The Ising ferromagnet in a field on a three-dimensional net with coordination 3, 5 and 6, from its Lee–Yang zeros

The infinite net has sites A, B and C in each cell (r₁,r₂,r₃). The bonds are A–B(0,−1,0), A–C, A–C(0,0,−1), B–B(1,0,1), B–C, B–C(0,0,−1), C–C(1,0,0) and their translates, where a bare letter means cell 0. Relative to all spins up, each bond of unlike spins has weight u = e^(−2βJ) = 2/3, and each down spin z = e^(−2βh) = 1/2. Bound p = lim (ln Z)/N per site.

Bounds, including that on the zeros' angle, are rounded outwards (lower ones down, upper ones up). Gaps come from the printed numbers.

By Lee and Yang all zeros lie at z = e^(iθ), so p is the mean of g(x) = ½ ln(1/4 + (1/2)x) over x = 2 − 2cos θ in [0, 4], and g's derivatives alternate in sign. The cluster expansion p = Σ bₖzᵏ gives cₖ = ⟨cos kθ⟩ = −k bₖ, and then ⟨x⟩ = 2 − 2c₁, ⟨x²⟩ = 6 − 8c₁ + 2c₂, and so on.

A cell has one site of coordination 3, one site of coordination 5 and one site of coordination 6, seven bonds, no triangles and two four-rings. Expanding the density of down spins on Weitz's tree of self-avoiding walks gives, per cell of three sites:
3b₁ = u³ + u⁵ + u⁶, so c₁ = −376/2187
3b₂ = (1/2)u⁶ + 2u⁷ − (1/2)u¹⁰ − 2u¹¹ − (3/2)u¹², so c₂ ≈ −0.07840
3b₃ = u⁸ + (4/3)u⁹ + 4u¹⁰ + 2u¹¹ − 8u¹² − 8u¹³ − 3u¹⁴ − (5/3)u¹⁵ + 3u¹⁶ + 7u¹⁷ + (10/3)u¹⁸, so c₃ ≈ −0.06327
3b₄ = u¹⁰ + 6u¹¹ + (29/4)u¹² − 4u¹⁴ − 34u¹⁵ − 48u¹⁶ + 8u¹⁷ + 48u¹⁸ + 38u¹⁹ + (99/4)u²⁰ + 8u²¹ − 21u²² − 26u²³ − (35/4)u²⁴, so c₄ ≈ −0.05241
3b₅ = 2u¹² + 9u¹³ + 24u¹⁴ + (176/5)u¹⁵ − 60u¹⁶ − 136u¹⁷ − 71u¹⁸ − 84u¹⁹ + 95u²⁰ + 440u²¹ + 281u²² − 137u²³ − 260u²⁴ − (1099/5)u²⁵ − 159u²⁶ − 6u²⁷ + 123u²⁸ + 99u²⁹ + (126/5)u³⁰, so c₅ ≈ −0.04162
The next cₖ are about −0.0350, −0.0281, −0.0233, −0.0184.

For k = 0, 1, …, the moments mₖ = ⟨xᵏ⟩ begin 1, 5126/2187, 1278754/177147, then about 24.3435, 85.7728, 310.122. The means of (4 − x)xᵏ begin 3622/2187, 382070/177147, then about 4.53090, 11.6012, 32.9689. These means, and the rules and series below, use the unrounded cₖ.

A Gauss, Radau or Lobatto rule replaces the spectrum by a few weighted nodes with the same moments up to order K, fixing none, one or both ends of x's range as nodes. The others are the roots of a polynomial that is orthogonal under the weight which vanishes at those ends. The rule integrates a Hermite interpolant of g, whose remainder has one sign, so rules with a node at 0 give lower bounds and the others upper bounds.
K = 1: Lobatto gives 0.4140 g(0) + 0.5860 g(4) ≈ −0.2870 + 0.2376, so p ≥ −0.050.
   Gauss gives g(2.344), so p ≤ 0.177.
K = 2: Radau gives 0.23896 g(0) + 0.7610 g(3.080) ≈ −0.1656 + 0.2215, so p ≥ 0.055.
   Radau gives 0.6139 g(1.302) + 0.3861 g(4) ≈ −0.032 + 0.157, so p ≤ 0.125.
K = 3: Lobatto gives 0.15737 g(0) + 0.54057 g(2.101) + 0.30206 g(4) ≈ −0.109 + 0.071 + 0.122, so p ≥ 0.084.
   Gauss, from the roots of x² − 4.3039x + 2.8692, gives 0.4277 g(0.8247) + 0.5723 g(3.479) ≈ −0.088 + 0.197, so p ≤ 0.109.
K = 4: Radau, from the roots of x² − 5.1143x + 5.3651, gives 0.1112 g(0) + 0.41168 g(1.474) + 0.47716 g(3.641) ≈ −0.0771 − 0.0027 + 0.1736, so p ≥ 0.0938.
   Radau, from the roots of x² − 3.31027x + 1.57514, gives 0.32093 g(0.57609) + 0.4403 g(2.734) + 0.2387996 g(4) ≈ −0.09946 + 0.10580 + 0.09682, so p ≤ 0.1032.

Gaps are relative to the last row's midpoint, p ≈ 0.0996.
K | p ≥ | p ≤ | gap/p
5 | 0.0972 | 0.1011 | 3.9%
6 | 0.0986 | 0.1003 | 1.7%
7 | 0.09920 | 0.09988 | 0.68%
8 | 0.09944 | 0.09973 | 0.29%
9 | 0.09953 | 0.09967 | 0.14%
These rules and 9 exact moments took 4 s. Up to K = 1 the lower rules don't beat the trivial p ≥ 0. The cluster expansion begins with about 0.085963 + 0.0097998 + 0.0026362 + 0.00081888 ≈ 0.09922. Over a range of z, K = 8 gives:
z | p ≥ | p ≤
1/10 | 0.017606 | 0.017607
1/4 | 0.045821 | 0.045823
1/2 | 0.09944 | 0.09973
3/4 | 0.1621 | 0.1705
9/10 | 0.192 | 0.229

The magnetization is M = ⟨(3/4)/(1/4 + (1/2)x)⟩. That function's derivatives have the opposite signs, so the K = 9 rules swap sides and give 0.7611 ≤ M ≤ 0.7636. The lowest node of the upper rule for p, x = 0.199, proves that zeros come within 0.450 radians of z = 1.